Local energies of the spin-(1, ½) Heisenberg chain

Each cell n ∈ ℤ has spins aₙ and bₙ of lengths 1 and ½ (ħ = 1), and

H = Σₙ [aₙ·bₙ + bₙ·aₙ₊₁].

Bound the ground-state energy per cell, e, by Barta's inequality with Jastrow functions.

Bounds are rounded outwards (lower ones down, upper ones and ⟨H⟩ up). Gaps come from the printed bounds.

Turning every aₙ by π about z leaves no positive off-diagonal element. The ground state is then nonnegative, so for any ψ > 0, e is an average of the local energy Hψ/ψ per cell over configurations, and at least its minimum. For spins of length s and z component m, put ψ = φ Π √binomial(2s, s + m). A step from m to m ± 1 then contributes s ∓ m in place of a square root. A pattern lists the sites in the order a₁, b₁, a₂, … and repeats. In patterns, +, 0 and − are m = 1, 0 and −1.

For φ = 1 the local energy is 1 on +↑, −3 on +↓, −1 on 0↑, 0 on +↑0↑ and −2 on +↓0↓, and a search of all patterns finds nothing lower than −3.

For φ = Πₙ u^((aᶻₙ)²), lowering aᶻₙ and raising bᶻₙ multiplies φ by u^(−2aᶻₙ + 1); lowering bᶻₙ and raising aᶻₙ₊₁, by u^(2aᶻₙ₊₁ + 1) (with the values before the move).

pattern | local energy | at u = 2
+↑ | 1 | 1.0000
+↓ | −1 − 2u⁻¹ | −2.0000
0↑ | −u | −2.0000
+↑+↓ | −u⁻¹ | −0.5000
+↓0↓ | −0.5 − u⁻¹ − 0.5u | −2.0000

Each piece of the local energy depends on at most two consecutive spins, so a configuration is a path through overlapping words, and the lowest is a cycle. The table shows a few, including the lowest from a search of them all, the pattern +↓, so e ≥ −2.

For φ = Πₙ u^(2 (aᶻₙbᶻₙ + bᶻₙaᶻₙ₊₁)), lowering aᶻₙ and raising bᶻₙ multiplies φ by u^(−2bᶻₙ₋₁ + 2aᶻₙ + 2aᶻₙ₊₁ − 1); lowering bᶻₙ and raising aᶻₙ₊₁, by u^(−2aᶻₙ − 2aᶻₙ₊₁ + 2bᶻₙ₊₁ − 1).

pattern | local energy | at u = 10/13
+↑ | 1 | 1.0000
+↓ | −1 − 2u⁴ | −1.7003
0↑ | −1 | −1.0000
+↑+↓ | −u² | −0.5917
+↑0↓ | −0.75 − 0.25u⁻⁴ | −1.4640
+↑−↓ | −u⁻² | −1.6900

With words of four spins, the search finds no cycle below the pattern +↓, so e ≥ −1.7003.

For φ = Πₙ u^((aᶻₙ)²) v^(2 (aᶻₙbᶻₙ + bᶻₙaᶻₙ₊₁)) w^(aᶻₙaᶻₙ₊₁) t^(2 bᶻₙbᶻₙ₊₁), lowering aᶻₙ and raising bᶻₙ multiplies φ by u^(−2aᶻₙ + 1) v^(−2bᶻₙ₋₁ + 2aᶻₙ + 2aᶻₙ₊₁ − 1) w^(−aᶻₙ₋₁ − aᶻₙ₊₁) t^(2bᶻₙ₋₁ + 2bᶻₙ₊₁); lowering bᶻₙ and raising aᶻₙ₊₁, by u^(2aᶻₙ₊₁ + 1) v^(−2aᶻₙ − 2aᶻₙ₊₁ + 2bᶻₙ₊₁ − 1) w^(aᶻₙ + aᶻₙ₊₂) t^(−2bᶻₙ₋₁ − 2bᶻₙ₊₁).

pattern | local energy | at u = 10/9, v = 3/4, w = 10/9, t = 8/9
+↑ | 1 | 1.0000
+↓ | −1 − 2u⁻¹v⁴w⁻²t⁻² | −1.5839
0↑ | −ut⁻² | −1.4063
+↑+↓ | −u⁻¹v²w⁻²t² | −0.3240
+↑−↓ | −u⁻¹v⁻²w²t² | −1.5607
0↑0↓ | −uv⁻²t² | −1.5607
+↓0↑0↓ | −1/3 − (2/3)u⁻¹v² − (1/3)(uv⁻²wt² + uw⁻¹) | −1.5822
+↑0↓+↓0↑ | −0.5u⁻¹v² − 0.25(uv⁻⁴w² + uw⁻²) | −1.5620

With words of six spins, the search finds no cycle below the pattern +↓, so e ≥ −1.5839.

A matrix-product state of bond dimension 32 gives e ≤ −1.45409. Each row below optimizes one factor for every product of z components of its type and of even degree. Distances count places in the order above. The factors printed above were simplified, so a row of the same type can do better. A gap is the distance to −1.45409 as a fraction of |e| ≈ 1.45409.

products | factors | e ≥ | gap | some lowest patterns | ⟨H⟩ in ψ | time
one site | 1 | −2 | 38% | 0↓, −↑ | −0.79999 | 0.01 s
pairs, distance ≤ 1 | 3 | −1.696 | 17% | −↑, +↑−↓, +↓−↑ | −1.360 | 0.01 s
pairs, distance ≤ 2 | 5 | −1.578 | 8.5% | +↓, −↑, +↑−↓ | −1.369 | 0.01 s
pairs, distance ≤ 3 | 7 | −1.564 | 7.6% | +↓, −↑, +↑−↓ | −1.410 | 0.03 s
pairs, distance ≤ 4 | 9 | −1.542 | 6.0% | +↓, −↑, 0↑0↓ | −1.419 | 0.2 s
degree ≤ 4, distance ≤ 2 | 9 | −1.541 | 6.0% | +↓, −↑, +↑−↓ | −1.405 | 0.05 s
degree ≤ 4, distance ≤ 3 | 19 | −1.505 | 3.5% | +↓, −↑, 0↑0↓ | −1.427 | 0.3 s

So local energies and that state give −1.505 ≤ e ≤ −1.45409. The lower bound comes from the optimized factors of the row “degree ≤ 4, distance ≤ 3”, by a separate certificate that is not printed. For comparison, locally translation-invariant density matrices on nine spins give e ≥ −1.45466 (2 s), a gap of 0.00057, which is 89 times narrower than the 0.05091 of local energies. Altogether, with those density matrices, −1.45466 ≤ e ≤ −1.45409.